XY complete graph of five spins with a staggered mode

With Pauli matrices X, Y, Z, and no cut-off on the quanta, whose energy is the unit,
H = h + a†a + gV(a + a†), g = 0.4,
h = 0.25(X₁ + X₂ + X₃ + X₄ + X₅) − 0.25(X₁X₂ + Y₁Y₂ + X₁X₃ + Y₁Y₃ + X₁X₄ + Y₁Y₄ + X₁X₅ + Y₁Y₅ + X₂X₃ + Y₂Y₃ + X₂X₄ + Y₂Y₄ + X₂X₅ + Y₂Y₅ + X₃X₄ + Y₃Y₄ + X₃X₅ + Y₃Y₅ + X₄X₅ + Y₄Y₅),
V = X₁ − X₂ − X₃ − X₄ − X₅.
Enclose the lowest energy E.

Bounds are rounded outwards (lower ones down, upper ones up). Gaps come from the printed numbers.

h has the lowest level −4.009. With |A|² = A†A, dropping |a + gV|² leaves h − 0.16V² ≥ −5.447, where
V² = 5 − 2(X₁X₂ + X₁X₃ + X₁X₄ + X₁X₅ − X₂X₃ − X₂X₄ − X₂X₅ − X₃X₄ − X₃X₅ − X₄X₅).
The bound ignores the commutators
C = [h, V] = −0.5i(Y₁Z₂ − Z₁Y₂ + Y₁Z₃ − Z₁Y₃ + Y₁Z₄ − Z₁Y₄ + Y₁Z₅ − Z₁Y₅ + Y₂Z₃ + Z₂Y₃ + Y₂Z₄ + Z₂Y₄ + Y₂Z₅ + Z₂Y₅ + Y₃Z₄ + Z₃Y₄ + Y₃Z₅ + Z₃Y₅ + Y₄Z₅ + Z₄Y₅),
D = [V, C] = 2(Y₁Y₂ + Z₁Z₂ + Y₁Y₃ + Z₁Z₃ + Y₁Y₄ + Z₁Z₄ + Y₁Y₅ + Z₁Z₅ + Y₂Y₃ − Z₂Z₃ + Y₂Y₄ − Z₂Z₄ + Y₂Y₅ − Z₂Z₅ + Y₃Y₄ − Z₃Z₄ + Y₃Y₅ − Z₃Z₅ + Y₄Y₅ − Z₄Z₅),
C†C = 5 − 0.5(X₁X₂ + X₁X₃ + X₁X₄ + X₁X₅ − X₂X₃ − X₂X₄ − X₂X₅ − X₃X₄ − X₃X₅ − X₄X₅) + 1.5(Y₁Y₂ − Z₁Z₂ + Y₁Y₃ − Z₁Z₃ + Y₁Y₄ − Z₁Z₄ + Y₁Y₅ − Z₁Z₅ + Y₂Y₃ + Z₂Z₃ + Y₂Y₄ + Z₂Z₄ + Y₂Y₅ + Z₂Z₅ + Y₃Y₄ + Z₃Z₄ + Y₃Y₅ + Z₃Z₅ + Y₄Y₅ + Z₄Z₅) + Y₁Y₂Z₃Z₄ + Y₁Z₂Y₃Z₄ + Y₁Z₂Z₃Y₄ − Z₁Y₂Y₃Z₄ − Z₁Y₂Z₃Y₄ − Z₁Z₂Y₃Y₄ + Y₁Y₂Z₃Z₅ + Y₁Z₂Y₃Z₅ + Y₁Z₂Z₃Y₅ − Z₁Y₂Y₃Z₅ − Z₁Y₂Z₃Y₅ − Z₁Z₂Y₃Y₅ + Y₁Y₂Z₄Z₅ + Y₁Z₂Y₄Z₅ + Y₁Z₂Z₄Y₅ − Z₁Y₂Y₄Z₅ − Z₁Y₂Z₄Y₅ − Z₁Z₂Y₄Y₅ + Y₁Y₃Z₄Z₅ + Y₁Z₃Y₄Z₅ + Y₁Z₃Z₄Y₅ − Z₁Y₃Y₄Z₅ − Z₁Y₃Z₄Y₅ − Z₁Z₃Y₄Y₅ + Y₂Y₃Z₄Z₅ + Y₂Z₃Y₄Z₅ + Y₂Z₃Z₄Y₅ + Z₂Y₃Y₄Z₅ + Z₂Y₃Z₄Y₅ + Z₂Z₃Y₄Y₅.

Eigenstates have ⟨[H, Va]⟩ = ⟨(C − V)a − gV²⟩ = 0. Adding cg times this and its adjoint turns the square into |a + g(1 − c)V − gcC|², and leaves h − g²[(1 + c²)V² − c(1 − c)D + c²C†C]. Its lowest level, a lower bound on E for any c, is at least −5.429 at c = 0.02, −5.423 at 0.03, −5.414 at 0.05, −5.419 at 0.1 and −5.460 at 0.15 (near the best of eleven values tried, 10 ms in all). For c = 0.05 the operator is
h − 0.1604V² + 0.0076D − 0.0004C†C.

The adiabatic bound works with the coordinate q = (a + a†)/2 instead. The zero-point energy of an oscillator of frequency κ gives a†a ≥ (1 − κ²)q² − (1 − κ)/2, and what is left can be minimized at each q. The lowest level of h + 0.8qV is concave in q, so it lies above its chords, and its slope is at most 4 in size. At q = −2.4, −2, …, 2.4 it is at least −10.936, −9.355, −7.784, −6.781, −5.84, −4.91, −4.009, −3.232, −3.601, −4.811, −6.322, −7.877, −9.451. With κ = 0.05 the worst piece is −1.5 + 3.9275q + 0.9975q² − 0.475, at q ≈ −1.969, so E ≥ −5.841. A finer and wider grid gives −5.841 at κ = 0.05, and a coherent state at q = −2 gives E ≤ −5.354.

Ritz gives −4.746 with 1 quantum, −5.082 with 2, −5.308 with 4, −5.345 with 8 and −5.3638277 with 16. From below, E ≥ x if every 32×32 pivot Fₙ = h + n − x − (n + 1)g²VFₙ₊₁⁻¹V is positive, where a completed square shows Fₙ ≥ n/2 for large n. With that and Ritz at 29 quanta, E is in [−5.3638364, −5.3638363] (80 ms). Relative to the shift from h's level (≈ 1.35) the gaps are 6.2% (square), 3.7% (commutator) and 35% (adiabatic).

uncertified means | h | V² | D | C†C
lowest level at c = 0 | −1.69 | 23.46 | 6.50 | 9.03
at c = 0.05 | −1.63 | 23.83 | 5.61 | 9.25
Ritz state, with ⟨a†a⟩ ≈ 3.9 | −1.49 | 24.45 | 3.66 | 10.05

As g varies, with the lower bounds on the left:
g | square | commutator (c) | adiabatic (κ) | E | coherent state
0.1 | −4.095 | −4.091 (0.1) | −4.309 (0.7) | [−4.087, −4.086] | −4.084
0.2 | −4.352 | −4.339 (0.1) | −4.679 (0.45) | [−4.328, −4.327] | −4.320
0.3 | −4.784 | −4.762 (0.1) | −5.164 (0.3) | [−4.744, −4.743] | −4.737
0.4 | −5.447 | −5.414 (0.05) | −5.841 (0.05) | [−5.364, −5.363] | −5.354
0.6 | −10.327 | −10.315 (0.03) | −10.793 (0.05) | [−10.296, −10.295] | −10.294
0.8 | −17.292 | −17.286 (0.02) | −17.775 (0) | [−17.276, −17.275] | −17.274